A particle in a polyiamond of 41 triangles

▲A ·· ·· ▼B ▲C ▼D ▲E ▼F ▲G ·· ·· ··
▼H ▲I ▼J ▲K ▼L ▲M ▼N ▲O ▼P ▲Q ·· ··
▲R ▼S ▲T ▼U ▲V ▼W ▲X ▼Y ▲Z ▼a ▲b ▼c
·· ▲d ▼e ▲f ▼g ▲h ▼i ▲j ▼k ▲l ▼m ··
·· ▼n ·· ·· ·· ·· ·· ▼o ·· ·· ·· ··

These equilateral triangles of side 1 are joined along their common edges. Bound the lowest eigenvalue λ₁ of the continuum −∇² with hard walls. How fast do the bounds converge?

Bounds are rounded outwards (lower ones down, upper ones up), and the tabulated levels μ are rounded down. Gaps and errors come from the printed numbers.

The area is 41√3/4, so Faber–Krahn gives λ₁ ≥ 1.023. Along the three lattice directions, chord lengths ℓ are at most (5, 5, 5) in L; (6, 5, 4) in T, W and X; (5, 5, 4) in M, e and i. Each chord costs at least π²/ℓ², |∇ψ|² is 2/3 of the three squared derivatives' sum, and no triangle, listed or not, has a smaller Σ1/ℓ² than the first, so λ₁ ≥ (2π²/3)(1/25 + 1/25 + 1/25) ≥ 0.7895.

Crouzeix–Raviart functions are linear on each triangle and match only at edge midpoints. Their lowest level μ obeys μu = 16u − 4s, where s sums u over the other edges of an edge's two triangles. By Collatz–Wielandt, the largest s/u for any positive u on the 50 inner edges bounds μ from below:

edge | u | s | s/u ≤
AH | 4 | 14 | 3.500
BC | 22 | 29 + 52 = 81 | 3.682
CD | 29 | 22 + 52 + 32 = 106 | 3.656
CL | 52 | 22 + 29 + 63 + 78 = 192 | 3.693
DE | 32 | 29 + 29 + 59 = 117 | 3.657
EF | 29 | 32 + 59 + 16 = 107 | 3.690
EN | 59 | 32 + 29 + 82 + 75 = 218 | 3.695
FG | 16 | 29 + 29 = 58 | 3.625
GP | 29 | 16 + 58 + 32 = 106 | 3.656
HI | 14 | 4 + 22 + 25 = 51 | 3.643
IJ | 22 | 14 + 25 + 40 = 79 | 3.591
IS | 25 | 14 + 22 + 17 + 37 = 90 | 3.600
JK | 40 | 22 + 63 + 63 = 148 | 3.700
KL | 63 | 52 + 40 + 63 + 78 = 233 | 3.699
KU | 63 | 40 + 63 + 57 + 73 = 233 | 3.699
LM | 78 | 52 + 63 + 82 + 91 = 288 | 3.693
MN | 82 | 59 + 78 + 91 + 75 = 303 | 3.696
MW | 91 | 78 + 82 + 86 + 91 = 337 | 3.704
NO | 75 | 59 + 82 + 58 + 79 = 278 | 3.707
OP | 58 | 29 + 75 + 79 + 32 = 215 | 3.707
OY | 79 | 75 + 58 + 86 + 73 = 292 | 3.697
PQ | 32 | 29 + 58 + 31 = 118 | 3.688
Qa | 31 | 32 + 51 + 30 = 113 | 3.646
RS | 17 | 25 + 37 = 62 | 3.648
ST | 37 | 25 + 17 + 57 + 38 = 137 | 3.703
TU | 57 | 63 + 37 + 38 + 73 = 211 | 3.702
Te | 38 | 37 + 57 + 19 + 25 = 138 | 3.632
UV | 73 | 63 + 57 + 86 + 63 = 269 | 3.685
VW | 86 | 91 + 73 + 63 + 91 = 318 | 3.698
Vg | 63 | 73 + 86 + 35 + 39 = 233 | 3.699
WX | 91 | 91 + 86 + 86 + 74 = 337 | 3.704
XY | 86 | 79 + 91 + 74 + 73 = 317 | 3.687
Xi | 74 | 91 + 86 + 45 + 51 = 273 | 3.690
YZ | 73 | 79 + 86 + 51 + 54 = 270 | 3.699
Za | 51 | 31 + 73 + 54 + 30 = 188 | 3.687
Zk | 54 | 73 + 51 + 44 + 30 = 198 | 3.667
ab | 30 | 31 + 51 + 13 + 16 = 111 | 3.700
bc | 13 | 30 + 16 = 46 | 3.539
bm | 16 | 30 + 13 + 13 = 56 | 3.500
de | 19 | 38 + 6 + 25 = 69 | 3.632
dn | 6 | 19 | 3.167
ef | 25 | 38 + 19 + 35 = 92 | 3.680
fg | 35 | 63 + 25 + 39 = 127 | 3.629
gh | 39 | 63 + 35 + 45 = 143 | 3.667
hi | 45 | 74 + 39 + 51 = 164 | 3.645
ij | 51 | 74 + 45 + 44 + 26 = 189 | 3.706
jk | 44 | 54 + 51 + 26 + 30 = 161 | 3.660
jo | 26 | 51 + 44 = 95 | 3.654
kl | 30 | 54 + 44 + 13 = 111 | 3.700
lm | 13 | 16 + 30 = 46 | 3.539

So μ ≥ 16 − 4×215/58 = 34/29, from OP. Liu's bound 1/λ₁ ≤ 1/μ + (0.1893h)² allows for what such functions miss on triangles of side h. With h = 1 it gives λ₁ ≥ 1.125. From above, take a continuous piecewise linear ψ with these values on the lattice with h = 1/2, where dots lie on the wall:

     ·       ·   ·   ·   ·   ·   ·   ·
   ·   ·       ·   2   5   6   6   4   ·
 ·   0   ·   ·   ·   8  12  12  10   6   ·
   ·   1   3   6  10  15  17  16  12   7   ·
     ·   3   7  11  15  18  19  17  12   6   ·   ·   ·
   ·   1   5   9  13  17  18  18  15  10   5   1   ·
 ·   ·   ·   5   9  12  14  15  13  10   6   3   ·
       ·   2   4   6   7   8   8   7   5   3   ·
     ·   0   ·   ·   ·   ·   ·   3   ·   ·   ·
       ·   ·                   ·   ·
         ·                       ·

With Σψ² = 6146 and Σψψ′ = 16821 over neighbouring pairs, λ₁ ≤ 32(18438 − 16821)/(18438 + 16821) ≤ 1.468. On finer meshes, the same two methods give:

h | edges | μ | lower | upper | gap/upper | time
1/2 | 223 | 1.3290 | 1.3133 | 1.4552 | 9.8% | 10 ms
1/4 | 938 | 1.36130 | 1.35716 | 1.40637 | 3.5% | 30 ms
1/8 | 3844 | 1.37347 | 1.37241 | 1.39035 | 1.3% | 80 ms
1/16 | 15560 | 1.378160 | 1.377894 | 1.384722 | 0.49% | 1.2 s (also bounding λ₂ to λ₅)

Given λ₂ ≥ 2.79 from the last mesh, Lehmann–Goerisch with 3493 quartic functions narrows this to 1.381270 ≤ λ₁ ≤ 1.381299.

Against λ₁ ≈ 1.381285, halving h divides the lower bound's error by 2.82, 2.72 and 2.62 in turn, and the upper bound's by 2.95, 2.77 and 2.64. The widest corners are 300°, where ψ grows as r^(3/5), so the factor should tend to 2^(6/5) = 2.30 rather than 4.